Bounds on the lowest ²Σ⁺ and ⁴Σ⁺ levels of LiHeH³⁺ (line, R = 1.25 bohr)

Three electrons move in the continuum around fixed nuclei: Li, H and He lie on a line in that order, with spacing R, where R = 1.25. In atomic units Ĥ = h₁ + h₂ + h₃ + 1/r₁₂ + 1/r₁₃ + 1/r₂₃, with h = −∇²/2 − 3/r_Li − 1/r_H − 2/r_He. Energies omit the nuclear repulsion, 2/1.25 + 3/1.25 + 6/2.5 = 6.4. The point group is C∞v, of whose rotations about the z axis only multiples of 45° are used to sort the states. In each of the sectors ²Σ⁺ (totally symmetric) and ⁴Σ⁺, the levels are E₀ ≤ E₁ ≤ …, with each multiplet counted once. Enclose E₀.

Bounds are rounded outwards (lower ones and ρ down, upper ones up). Percentage gaps come from the printed numbers.

The simplest bound unites the centres. With the hydrogen-like g_A = −∇²/2 − 6/r_A, h = (1/2)g_Li + (1/6)g_H + (1/3)g_He, so dropping the repulsion and filling each g's shells gives at least −40.5 for doublets (1s² 2s) and −27 for quartets (1s 2s 2p). The states of h below −0.81 are counted by the eigenvalues above 1 of its Birman–Schwinger kernel. Expanding that in 1950 Sturmians, with a bound on the rest, shows that eigenvalue number 32 is at most 0.975, so there are only 31: 11×σ + 6×π + 3×δ + φ. Gaussian orbitals |i⟩ approximate those, and 3×σ + 2×π more allow for correlation. Bounds on their residuals prove h ≥ Σ eᵢ|i⟩⟨i| − 0.81(1 − P), where P projects on all 38. These are the main ones used below, with their radius about the centre of charge, their mean inverse distance from each kind of centre (which shows where they sit) and their e:

orbital | √⟨r²⟩ | ⟨1/r_Li⟩ | ⟨1/r_H⟩ | ⟨1/r_He⟩ | e
1σ | 1.14 | 2.95 | 0.85 | 0.41 | −6.135
2σ | 1.37 | 0.57 | 1.13 | 1.69 | −4.203
3σ | 1.37 | 0.85 | 1.24 | 1.16 | −3.087
1π | 1.61 | 0.78 | 0.74 | 0.49 | −2.592
4σ | 2.3 | 0.80 | 0.52 | 0.34 | −2.188
5σ | 2.6 | 0.47 | 0.57 | 0.55 | −1.799
1δ | 2.5 | 0.45 | 0.48 | 0.39 | −1.546
6σ | 2.3 | 0.59 | 0.57 | 0.63 | −1.420
1φ | 3.7 | 0.31 | 0.32 | 0.29 | −0.997

Without repulsion a configuration has its bare energy, the sum of its e. Bazley's projection restores part of the repulsion: by Cauchy–Schwarz, 1/r₁₂ is at least the operator that is (Q r₁₂ Q)⁻¹ on a set Q of orbital pairs and 0 elsewhere. One use of it is to split Ĥ into pairs, as half the sum of hᵢ + hⱼ + 2/rᵢⱼ. Each term is then above −9.389 (³Σ⁺) as a triplet and −9.541 (¹Σ⁺) as a singlet. That gives (3/4)(−9.389 − 9.541) ≥ −14.198 for doublets, which have on average 3/2 pairs of each kind, and (3/2)(−9.389) ≥ −14.084 for quartets, whose three pairs are all triplets. With the three projected repulsions kept together, a state with an electron outside P is only known to lie above the other two electrons' bound plus that electron's −0.81. That is a ceiling on the bounds, at −10.734 − 0.81 = −11.544 for doublets and −9.848 − 0.81 = −10.658 for quartets. With all pairs in Q, the sectors with the lowest bounds are:

sector | lowest configuration | bare | configurations | E₀ ≥
²Σ⁺ | (1σ)² 2σ | −6.135 − 6.135 − 4.203 = −16.473 | 2189 | −13.953
²Π | (1σ)² 1π | −6.135 − 6.135 − 2.592 = −14.862 | 3086 | −12.157
²Δ | (1σ)² 1δ | −6.135 − 6.135 − 1.546 = −13.816 | 2243 | ceiling
²Φ | (1σ)² 1φ | −6.135 − 6.135 − 0.997 = −13.267 | 1483 | ceiling
⁴Σ⁺ | 1σ 2σ 3σ | −6.135 − 4.203 − 3.087 = −13.425 | 906 | −11.682
⁴Π | 1σ 2σ 1π | −6.135 − 4.203 − 2.592 = −12.930 | 1444 | −11.318
⁴Δ | 1σ 2σ 1δ | −6.135 − 4.203 − 1.546 = −11.884 | 1030 | ceiling
⁴Φ | 1σ 2σ 1φ | −6.135 − 4.203 − 0.997 = −11.335 | 674 | ceiling
⁴Σ⁻ | 1σ (1π)² | −6.135 − 2.592 − 2.592 = −11.319 | 710 | ceiling

The next bare energies in ²Σ⁺ are (1σ)² 3σ at −15.357, 1σ (2σ)² at −14.541 and (1σ)² 4σ at −14.458. The next bare energies in ⁴Σ⁺ are 1σ 2σ 4σ at −12.526, 1σ 2σ 5σ at −12.137 and 1σ 2σ 6σ at −11.758. With Q limited to pairs of the lowest orbitals (20 s in all), the ceiling and the first two levels' bounds are:

orbitals | ²Σ⁺ ceiling | E₀ ≥ | E₁ ≥ | ⁴Σ⁺ ceiling | E₀ ≥ | E₁ ≥
2 | −11.730 | −14.187 | −14.008 | −10.689 | −12.967 | −12.068
3 | −11.711 | −14.140 | −13.090 | −10.669 | −12.048 | −11.801
5 | −11.707 | −14.137 | −13.086 | −10.669 | −12.048 | −11.801
8 | −11.680 | −14.109 | −12.699 | −10.667 | −11.793 | −11.657
12 | −11.673 | −14.096 | −12.673 | −10.665 | −11.750 | −11.266
18 | −11.663 | −14.084 | −12.653 | −10.663 | −11.740 | −11.137
31 | −11.657 | −14.077 | −12.638 | −10.663 | −11.726 | −11.133
34 | −11.593 | −14.011 | −12.601 | −10.660 | −11.715 | −11.116
38 | −11.544 | −13.953 | −12.573 | −10.658 | −11.682 | −11.109

For a normalized ψ of K symmetrized correlated Gaussians, λ = ⟨Ĥ⟩ is an upper bound and r = (Ĥ − λ)ψ is the residual. If λ < ρ ≤ E₁, then (Ĥ − E₀)(Ĥ − ρ) ≥ 0, which gives Temple's E₀ ≥ λ − ‖r‖²/(ρ − λ). Even with half its kinetic energy, h is certified to stay above −12. So with T the electrons' kinetic energy and any s > 0, Ĥ + c ≥ (T + s)/2 for c = 36 + s/2. Dividing the product by Ĥ + c discounts the residual's short wavelengths, and gives the weighted bound E₀ ≥ λ − μ(ρ + c)/(ρ − λ) for a certified μ ≥ 2⟨r|(T + s)⁻¹|r⟩. Both norms are rounded up far enough to cover the rounding of λ.

²Σ⁺ has ρ = −12.573, s = 10 and c = 41:

K | λ | ‖r‖² | μ | Temple's bound | weighted bound | seconds
4 | −13.602 | 30.1 | 0.264 | −42.9 | −20.896 | 0.1
8 | −13.708 | 22.7 | 0.114 | −33.8 | −16.564 | 0.2
16 | −13.768 | 14.9 | 0.0497 | −26.3 | −14.951 | 0.5
32 | −13.788 | 9.48 | 0.0160 | −21.60 | −14.163 | 2.0
64 | −13.795 | 4.58 | 0.00454 | −17.55 | −13.901 | 7.8
128 | −13.7970 | 2.66 | 0.000982 | −15.98 | −13.8199 | 26
256 | −13.79744 | 1.25 | 0.000200 | −14.82 | −13.80209 | 96

In the last row ρ − λ = 1.22444, so the weighted bound subtracts 0.000200·28.427/1.22444 ≤ 0.00465.

⁴Σ⁺ has ρ = −11.109, s = 10 and c = 41:

K | λ | ‖r‖² | μ | Temple's bound | weighted bound | seconds
4 | −11.367 | 23.9 | 0.266 | −104.1 | −42.185 | 0.08
8 | −11.503 | 21.7 | 0.155 | −66.6 | −23.263 | 0.2
16 | −11.578 | 12.7 | 0.0755 | −38.7 | −16.390 | 0.5
32 | −11.616 | 9.53 | 0.0282 | −30.5 | −13.279 | 1.5
64 | −11.630 | 5.19 | 0.00800 | −21.60 | −12.089 | 6.9
128 | −11.633 | 2.40 | 0.00199 | −16.22 | −11.747 | 25
256 | −11.6345 | 1.64 | 0.000417 | −14.76 | −11.6583 | 95

In the last row ρ − λ = 0.5255, so the weighted bound subtracts 0.000417·29.891/0.5255 ≤ 0.0238.

Here are the lower bounds together. In brackets is each one's gap to the best upper bound, relative to the ionization energy (the ion's ground energy, from a separate trial function, less this level's upper bound: −10.602 + 13.797 = 3.195 for ²Σ⁺) and the mean electron repulsion (1.726 for ⁴Σ⁺).

method | ²Σ⁺ | ⁴Σ⁺
united centres | −40.5 (836%) | −27 (890%)
bare | −16.473 (84%) | −13.425 (104%)
pairs | −14.198 (13%) | −14.084 (142%)
Bazley, 38 orbitals | −13.953 (4.9%) | −11.682 (2.8%)
Temple | −14.82 (32%) | −14.76 (181%)
weighted | −13.80209 (0.15%) | −11.6583 (1.4%)
E₀ ∈ | [−13.80209, −13.79744] | [−11.6583, −11.6345]

⁴Σ⁺ − ²Σ⁺ is in [2.13914, 2.16759], and the first row whose bound on ⁴Σ⁺ proves that order is "bare". Adding 6.4 for the centres puts ²Σ⁺ above −7.403, at least 1.819 above separated ground-state Li⁺ + He⁺ + H⁺ (at most −(3 − 5/16)² − 2 ≤ −9.222, by a screened 1s² trial function). Adding 6.4 for the centres puts ⁴Σ⁺ above −5.259, at least 1.741 above separated ground-state Li²⁺ + He⁺ + H (−9/2 − 2 − 1/2 = −7). The lowest doublet is ²Σ⁺, as the same methods give ²Π ≥ −12.157 and at least −11.544 in every other sector. The lowest quartet is ⁴Σ⁺, as the same methods give ⁴Π ≥ −11.318 and at least −10.658 in every other sector. The last trial functions have these means, which are not bounds (Σ runs over the electrons or their pairs, and equivalent centres are averaged):

state | kinetic energy | r₁₂ | Σ1/rᵢⱼ | Σ1/r_Li | Σ1/r_H | Σ1/r_He
²Σ⁺ | 9.253 | 1.89 | 2.461 | 5.761 | 2.665 | 2.781
⁴Σ⁺ | 8.848 | 2.06 | 1.726 | 4.256 | 3.050 | 3.196